Contact forces on a line: energy bounds for AAAABB with masses 4 : 1

Particles on a continuous line, at zero total momentum, have H = Σpᵢ²/2mᵢ − Σgᵢⱼ δ(xᵢ − xⱼ), with ħ = 1, masses m_A = 4 and m_B = 1, and couplings g_AA = 0, g_AB = 1 and g_BB = 1. Like particles are bosons. Bound the bottom E of the spectrum of AAAABB, and test its stability.

Bounds given as decimals are rounded outwards (lower ones down, upper ones up), and decimal values of ε down. Percentages come from the printed numbers.

Pairs. If the kinetic energy is shared out as Σaᵢⱼpᵢⱼ², with pᵢⱼ conjugate to xᵢ − xⱼ, each attractive pair contributes at least −g²/4a. With μ the reduced mass, the naive a = 1/(10μ) drops the pairs' overall motion, and Hall and Post's a = (mᵢ + mⱼ)/(2μΣm) does not. Their optimized version also mixes spectators' momenta into each pᵢⱼ (particles are numbered alphabetically). Percentages are gaps to the best upper bound, relative to its size.
The attractive pairs AB and BB get a = (1/8, 1/5) and E ≥ 8 × (−2) − 5/4 = −69/4 (167%), or a = (25/144, 1/9) and E ≥ 8 × (−36/25) − 9/4 ≥ −13.770 (113%). With p₁₅ = (p₁ − p₅)/2 + (3/131)(p₂ + p₃ + p₄) + (71/1048)p₆ and p₅₆ = (p₅ − p₆)/2, the shares can be a = (0.27384, 0.29383), rounded down, and E ≥ −8.155 (26%).

Orderings. Cut space into the orderings of the particles, and split each contact's g into shares y and y′ for the two orderings that meet there. In one ordering, give the particles numbers u that step up by y from left to right. Completing the squares |∂ᵢΨ + 2mᵢuᵢΨ|², with Σmu shifted to 0, absorbs those shares and leaves the energy ε = −2[Σmu² − (Σmu)²/Σm], so E ≥ min ε. One choice is y = g/2. Another is Barta's, 2mᵢuᵢ = −∂ᵢ ln ψ for ψ = exp(−Σκᵢⱼ|xᵢ − xⱼ|) with κ = μg, and then ε is ψ's local energy. Mirror images are counted together.
Here κ = 0 (AA), 4/5 (AB) and 1/2 (BB).
ordering | ε for y = g/2 | 2mu from ψ | its ε
AAAABB | −9/4 | −8/5, −8/5, −8/5, −8/5, 27/10, 37/10 | −11.770
AAABAB | −9 | −8/5, −8/5, −8/5, 11/10, 0, 37/10 | −8.410
AAABBA | −57/4 | −8/5, −8/5, −8/5, 11/10, 21/10, 8/5 | −4.090
AABAAB | −89/9 | −8/5, −8/5, −1/2, 0, 0, 37/10 | −7.610
AABABA | −209/9 | −8/5, −8/5, −1/2, 0, 21/10, 8/5 | −3.290
AABBAA | −73/4 | −8/5, −8/5, −1/2, 1/2, 8/5, 8/5 | −1.530
ABAAAB | −65/9 | −8/5, −21/10, 0, 0, 0, 37/10 | −9.370
ABAABA | −17 | −8/5, −21/10, 0, 0, 21/10, 8/5 | −101/20
BAAAAB | −1 | −37/10, 0, 0, 0, 0, 37/10 | −13.690
Halving is limited by AABABA, where u = (0, 0, 1/2, 1, 3/2, 2) and E ≥ −2[45/2 − 14²/18] = −209/9 (259%). Barta's choice is limited by BAAAAB, and gives E ≥ −13.690 (112%).

Best shares. Maximizing min ε, with y + y′ ≥ g at each contact, is a convex problem, whose solution is rounded here. The last column compares its multipliers with the orderings' probabilities in the best one-term trial state, each rounded so that they add up to 1.
ordering | y | ε | probability
AAAABB | 0, 0, 0, 1.12, 0.5 | −6.924 | 0.154 / 0.107
AAABAB | 0, 0, 0.63, −0.12, 1.27 | −7.012 | 0.146 / 0.126
AAABBA | 0, 0, 0.68, 0.5, −0.27 | −6.974 | 0.093 / 0.130
AABAAB | 0, 0.15, 0.37, 0, 1.31 | −6.881 | 0.147 / 0.138
AABABA | 0, 0.17, 0.32, 0.79, −0.31 | −6.878 | 0.097 / 0.143
AABBAA | 0, 0.21, 0.5, 0.21, 0 | −7.022 | 0.042 / 0.068
ABAAAB | −0.32, 0.85, 0, 0, 1.32 | −6.875 | 0.159 / 0.144
ABAABA | −0.32, 0.83, 0, 0.83, −0.32 | −6.918 | 0.055 / 0.074
BAAAAB | 1.32, 0, 0, 0, 1.32 | −6.970 | 0.107 / 0.070
So E ≥ −7.022, and with six decimals in y, E ≥ −6.931 (7.3%, 0.09 s).

Upper bounds. The state exp(−Σ c × gap between neighbours) is continuous if each rate c depends only on the two groups that the gap separates, and an ordering then has weight Π1/c, as does its mirror image.
Barta's ψ has c = 8/5 (A|AAABB), 37/10 (B|AAAAB), 16/5 (AA|AABB), 37/10 (AB|AAAB), 32/5 (BB|AAAA), 24/5 (AAA|ABB) and 37/10 (AAB|AAB), and the weighted mean of its unrounded ε gives E ≤ −5.360. Rates (3, 3.1, 4.8, 4.6, 5.4, 5.7, 5.2) give −6.358, and a sum of six such terms gives −6.462 (3.7 s).

Result. The same method bounds the fragments, whose energies are the break-up thresholds. For the whole cluster, −6.931 ≤ E ≤ −6.462. The thresholds obey E(AAABB) ≥ −4.841, E(AABB) + E(AA) ≥ −2.977, E(AAAAB) ≥ −2.523 and E(AAAB) + E(AB) ≥ −2.119, and the rest are no lower than the last, so AAAABB is stable by at least 1.6.